Sharing out the kinetic energy in LiH₄⁶⁺ as a piece of the simple cubic lattice

Nuclei 1–5, of charges 1, 1, 3, 1, 1, are fixed at (0,0,1), (1,0,0), (1,0,1), (1,1,1) and (2,1,1), in units of 1.2. An electron in ℝ³, at distances r₁, …, r₅ from them, has H = −½Δ − 1/r₁ − 1/r₂ − 3/r₃ − 1/r₄ − 1/r₅ in atomic units. How well do fragments of fewer than 5 nuclei bound its ground energy E from below?

Bounds are rounded outwards (lower ones down, upper ones up). Gaps, and the percentages of them closed, come from the printed bounds.

The point group is C₁, and no two sites are equivalent. The distances are
site | to 1 | to 2 | to 3 | to 4 | to 5
1 | 0 | 1.70 | 1.2 | 1.70 | 2.68
2 | 1.70 | 0 | 1.2 | 1.70 | 2.08
3 | 1.2 | 1.2 | 0 | 1.2 | 1.70
4 | 1.70 | 1.70 | 1.2 | 0 | 1.2
5 | 2.68 | 2.08 | 1.70 | 1.2 | 0

If H is an average of Hamiltonians with charges on fewer sites, E is at least the average of their ground energies, since H's ground state is a trial state for each of these fragments. Single atoms do best with charge 7 each and the weights 1/7, 1/7, 3/7, 1/7 and 1/7, which gives E ≥ −24.5. For more sites, a search with linear programs picks weights, and charges in steps of 0.5. Beyond pairs it skips some sets of sites, favouring the most spread out. Pairs are certified in spheroidal coordinates, larger fragments by Birman–Schwinger.

With nearest-neighbour pairs:
−½Δ − 3/r₁ − 4/r₃ (sites 1.2 apart) ≥ −10.58, weight 1/3
−½Δ − 3/r₂ − 4/r₃ (sites 1.2 apart) ≥ −10.58, weight 1/3
−½Δ − 4/r₃ − 3/r₄ (sites 1.2 apart) ≥ −10.58, weight 1/12
−½Δ − 3/r₄ − 4/r₅ (sites 1.2 apart) ≥ −10.58, weight 1/4
The charges add up: (1/3)(3) = 1 on {1}; (1/3)(3) = 1 on {2}; (1/3)(4) + (1/3)(4) + (1/12)(4) = 3 on {3}; (1/12)(3) + (1/4)(3) = 1 on {4}; (1/4)(4) = 1 on {5}. So E ≥ −(1/3)(10.58) − (1/3)(10.58) − (1/12)(10.58) − (1/4)(10.58) ≥ −10.58.

With all pairs:
−½Δ − 3.5/r₁ − 3.5/r₃ (sites 1.2 apart) ≥ −9.55, weight 1/7
−½Δ − 3.5/r₁ − 3.5/r₄ (sites 1.70 apart) ≥ −8.35, weight 1/7
−½Δ − 3.5/r₂ − 3.5/r₃ (sites 1.2 apart) ≥ −9.55, weight 2/7
−½Δ − 3.5/r₃ − 3.5/r₄ (sites 1.2 apart) ≥ −9.55, weight 1/7
−½Δ − 3.5/r₃ − 3.5/r₅ (sites 1.70 apart) ≥ −8.35, weight 2/7
The charges add up: (1/7)(3.5) + (1/7)(3.5) = 1 on {1}; (2/7)(3.5) = 1 on {2}; (1/7)(3.5) + (2/7)(3.5) + (1/7)(3.5) + (2/7)(3.5) = 3 on {3}; (1/7)(3.5) + (1/7)(3.5) = 1 on {4}; (2/7)(3.5) = 1 on {5}. So E ≥ −(1/7)(9.55) − (1/7)(8.35) − (2/7)(9.55) − (1/7)(9.55) − (2/7)(8.35) ≥ −9.04.

With triples:
−½Δ − 2/r₁ − 2/r₂ − 3/r₃ (sites 1.70, 1.2, 1.2 apart) ≥ −7.98, weight 11/42
−½Δ − 2/r₁ − 2.5/r₂ − 3/r₃ ≥ −8.47, weight 1/28
−½Δ − 2/r₁ − 2.5/r₃ − 2.5/r₅ (sites 1.2, 2.68, 1.70 apart) ≥ −6.40, weight 17/84
−½Δ − 1.5/r₂ − 2.5/r₃ − 2/r₅ (sites 1.2, 2.08, 1.70 apart) ≥ −5.67, weight 1/12
−½Δ − 2/r₂ − 3/r₃ − 2.5/r₅ ≥ −7.77, weight 11/84
−½Δ − 3.5/r₃ − 3.5/r₄ (sites 1.2 apart) ≥ −9.55, weight 2/7
The charges add up: (11/42)(2) + (1/28)(2) + (17/84)(2) = 1 on {1}; (11/42)(2) + (1/28)(2.5) + (1/12)(1.5) + (11/84)(2) = 1 on {2}; (11/42)(3) + (1/28)(3) + (17/84)(2.5) + (1/12)(2.5) + (11/84)(3) + (2/7)(3.5) = 3 on {3}; (2/7)(3.5) = 1 on {4}; (17/84)(2.5) + (1/12)(2) + (11/84)(2.5) = 1 on {5}. So E ≥ −(11/42)(7.98) − (1/28)(8.47) − (17/84)(6.40) − (1/12)(5.67) − (11/84)(7.77) − (2/7)(9.55) ≥ −7.91.

With quadruples:
−½Δ − 1.5/r₁ − 1.5/r₂ − 3/r₃ − 2/r₅ (sites 1.70, 1.2, 2.68, 1.2, 2.08, 1.70 apart) ≥ −8.28, weight 1/3
−½Δ − 1.5/r₁ − 3/r₃ − 1.5/r₄ − 0.5/r₅ (sites 1.2, 1.70, 2.68, 1.2, 1.70, 1.2 apart) ≥ −7.38, weight 1/3
−½Δ − 1.5/r₂ − 3/r₃ − 1.5/r₄ − 0.5/r₅ (sites 1.2, 1.70, 2.08, 1.2, 1.70, 1.2 apart) ≥ −7.40, weight 1/3
The charges add up: (1/3)(1.5) + (1/3)(1.5) = 1 on {1}; (1/3)(1.5) + (1/3)(1.5) = 1 on {2}; (1/3)(3) + (1/3)(3) + (1/3)(3) = 3 on {3}; (1/3)(1.5) + (1/3)(1.5) = 1 on {4}; (1/3)(2) + (1/3)(0.5) + (1/3)(0.5) = 1 on {5}. So E ≥ −(1/3)(8.28) − (1/3)(7.38) − (1/3)(7.40) ≥ −7.69.

All 5 nuclei together, with 8 Sturmian shells each, give −7.69 ≤ E ≤ −7.52 in 1.1 s. Gaps are measured from −7.52.
fragments | site sets tried | lower | gap/(−E) | previous gap closed | added time
atoms | 5 | −24.5 | 226% | – | –
nearest-neighbour pairs | 4 | −10.58 | 41% | 82% | 0.2 s
all pairs | 10 | −9.04 | 20% | 50% | 0.2 s
triples | 7 | −7.91 | 5.2% | 74% | 12 s
quadruples | 4 | −7.69 | 2.3% | 56% | 25 s
About 21% of the last gap is slack in the fragments' own floors, judging by uncertified energies.

By weight, the chosen pairs are 1.41 apart, against 1.64 over all 10 pairs. Searching again without one pair takes −9.04 to −10.09 for {3,5}, −10.07 for {1,3}, −10.07 for {2,3}, −10.07 for {3,4} and −9.04 for {1,4}. The pair bound lets each fragment choose its own state, with these uncertified moments:
state | ⟨−½Δ⟩ | ⟨1/r⟩ at 1 | ⟨1/r⟩ at 2 | ⟨1/r⟩ at 3 | ⟨1/r⟩ at 4 | ⟨1/r⟩ at 5
{1,3}, charges 3.5, 3.5 | 5.35 | 2.13 | – | 2.13 | – | –
{1,4}, charges 3.5, 3.5 | 5.61 | 1.99 | – | – | 1.99 | –
{2,3}, charges 3.5, 3.5 | 5.35 | – | 2.13 | 2.13 | – | –
{3,4}, charges 3.5, 3.5 | 5.35 | – | – | 2.13 | 2.13 | –
{3,5}, charges 3.5, 3.5 | 5.61 | – | – | 1.99 | – | 1.99
all 5 | 4.5 | 0.847 | 0.856 | 2.97 | 0.869 | 0.597
On average they pay 5.46 of kinetic energy for 14.5 of attraction, where the real state pays 4.5 for 12.0.

The nuclei repel by at least 12.72, so the −10.58 from nearest-neighbour pairs, unlike the atoms' bound, puts this geometry above −4.5, the energy of Li²⁺ and 4 distant bare nuclei.